Density-matrix conditions for a sawtooth ring of 6 triangles in the attractive Hubbard model

The 12 sites have one orbital each, and the 18 bonds are 1–2–3–4–5–6, 1–6, 1–7, 1–8, 2–7, 2–9, 3–9, 3–10, 4–10, 4–11, 5–11, 5–12, 6–8 and 6–12. The Hamiltonian is H = −t Σ hᵢⱼ + Σ εᵢnᵢ + U Σ nᵢ↑nᵢ↓, where hᵢⱼ = Σσ (c†ᵢσ cⱼσ + h.c.) hops along a bond. Here t = 1 and U = −2, so energies are in units of t. The site energy εᵢ is 1 on sites 7, 8, 9, 10, 11 and 12, and 0 elsewhere.

We bound E₀, the lowest energy of this finite lattice model with 10 electrons and any spin, by minimizing ⟨H⟩ under conditions that every two-electron density matrix obeys. The dual solutions are verified in interval arithmetic.

Bounds are rounded outwards (lower ones down, upper ones up, after a tiny safety margin that can shift even round values). Gaps, gains and their percentages come from the printed numbers.

The one-electron levels are −3, −2 (twice), 0 (twice), 1 and 2 (six times), so 10 free electrons close a shell below a gap of 1.000. The best determinant found gives E₀ ≤ −18.9628 and a Lanczos vector of spin 0 over 627,264 determinants gives E₀ ≤ −19.3527, a correlation energy of 0.3899.

Averaged over spin rotations and the 12 permutations of the sites that preserve H, the one- and two-electron density matrices have 517 distinct entries, which fix ⟨H⟩ and are tied by ⟨Σnᵢ⟩ = 10 and ⟨c†c(Σnᵢ − 10)⟩ = 0. Condition D asks for ⟨A†A⟩ ≥ 0 for every combination A of products cc, which gives blocks of 78 singlet and 66 triplet pairs. Alone, it lets all 45 electron pairs take the ground state of two electrons with the one-body terms divided by 9. That energy is at least −2.0810 for a singlet and −0.5556 for a triplet, so E₀ ≥ 45×(−2.0810) = −93.6450. This puts 2.61 electrons in one orbital.

Q does the same for c†c†, and G for c†c less a constant, with 144 charge and 144 spin operators. T1 and T2 ask for ⟨A†A + AA†⟩ ≥ 0 with A made of ccc or of c†cc, in which three-electron terms cancel. Here their terms lie on at most two sites or on one of the 30 connected triples. Symmetry splits the blocks further.

conditions | largest block | seconds | E₀ ≥ | gap/correlation energy
DQ | 25 | 0.8 | −87.210 | 17404%
DG | 38 | 2.1 | −19.525 | 44%
DQG | 38 | 1.8 | −19.4836 | 34%
DQG + T1 | 49 | 2.2 | −19.4748 | 31%
DQG + T2 terms within a bond | 38 | 2.1 | −19.4836 | 34%
DQG + T2 terms on any two sites | 106 | 3.1 | −19.4678 | 30%
DQG + T1 + T2 | 151 | 7.1 | −19.4122 | 15%

The optima found violate the missing conditions by these lowest eigenvalues, for A with a unit vector of coefficients over distinct products of spin orbitals.

optimum | Q (singlet, triplet) | G (charge, spin) | T1 (spin ½, 3/2) | T2 (spin ½, 3/2)
D | −1.4, −1.3 | −9.0, −10 | −2.1, −1.5 | −9.7, −9.4
DQ | imposed | −4.0, −4.0 | −0.48, −0.40 | −4.0, −4.0
DG | −0.018, −0.0042 | imposed | −0.0067, −0.0014 | −0.011, −0.0083
DQG | imposed | imposed | −0.0047, −0.00082 | −0.0057, −0.0043
DQG + T1 | imposed | imposed | imposed | −0.0047, −0.0036

A most violated T2 operator at the DQG optimum has 6%, 71% and 23% of its weight on one, two and three sites. Of the 0.0714 that T1 and T2 gain together, T1 alone brings 12% and T2 within bonds 0%. Taking one block out of DQG lowers its unrounded bound by 67.385 for G's spin block, 0.058 for G's charge block, 0.029 for Q's singlets, 0.015 for D's singlets and 0.014 for D's triplets, and by under 0.001 for Q's triplets. Some of the uncertified optimal moments compare with the symmetry-averaged trial state's as follows.

moment | DQ | DQG | all five | trial state
⟨n₁⟩ | 0.897 | 1.239 | 1.247 | 1.260
⟨n₇⟩ | 0.770 | 0.428 | 0.419 | 0.407
⟨n₁↑n₁↓⟩ | 4.010 | 0.441 | 0.437 | 0.440
⟨n₇↑n₇↓⟩ | 3.443 | 0.089 | 0.081 | 0.072
⟨h₁₂⟩ | 0.075 | 0.653 | 0.652 | 0.640
⟨h₁₇⟩ | 0.161 | 0.981 | 0.983 | 0.984
⟨S₁·S₂⟩ | −0.003 | −0.036 | −0.039 | −0.039
⟨S₁·S₇⟩ | −0.013 | −0.070 | −0.073 | −0.075
natural occupation 4 | 1.000 | 1.915 | 1.922 | 1.942
natural occupation 5 | 1.000 | 1.915 | 1.922 | 1.942
natural occupation 6 | 0.813 | 0.047 | 0.040 | 0.045
natural occupation 7 | 0.762 | 0.045 | 0.040 | 0.025

As the electron number N varies, the first three rungs give these lower bounds.

N | best determinant | trial spin | E₀ ≤ | DQ | DG | DQG | last gap/correlation energy
6 | −16.004 | 0 | −16.286 | −31.810 | −16.329 | −16.326 | 14%
7 | −16.567 | 1/2 | −16.861 | −42.751 | −17.153 | −17.111 | 85%
8 | −17.422 | 0 | −17.899 | −55.636 | −18.048 | −18.030 | 27%
9 | −18.044 | 1/2 | −18.396 | −70.471 | −18.820 | −18.744 | 99%
10 | −18.9628 | 0 | −19.3527 | −87.210 | −19.525 | −19.4836 | 34%
11 | −18.356 | 1/2 | −18.882 | −105.776 | −19.441 | −19.311 | 82%
12 | −18.117 | 0 | −18.905 | −126.001 | −19.320 | −19.135 | 29%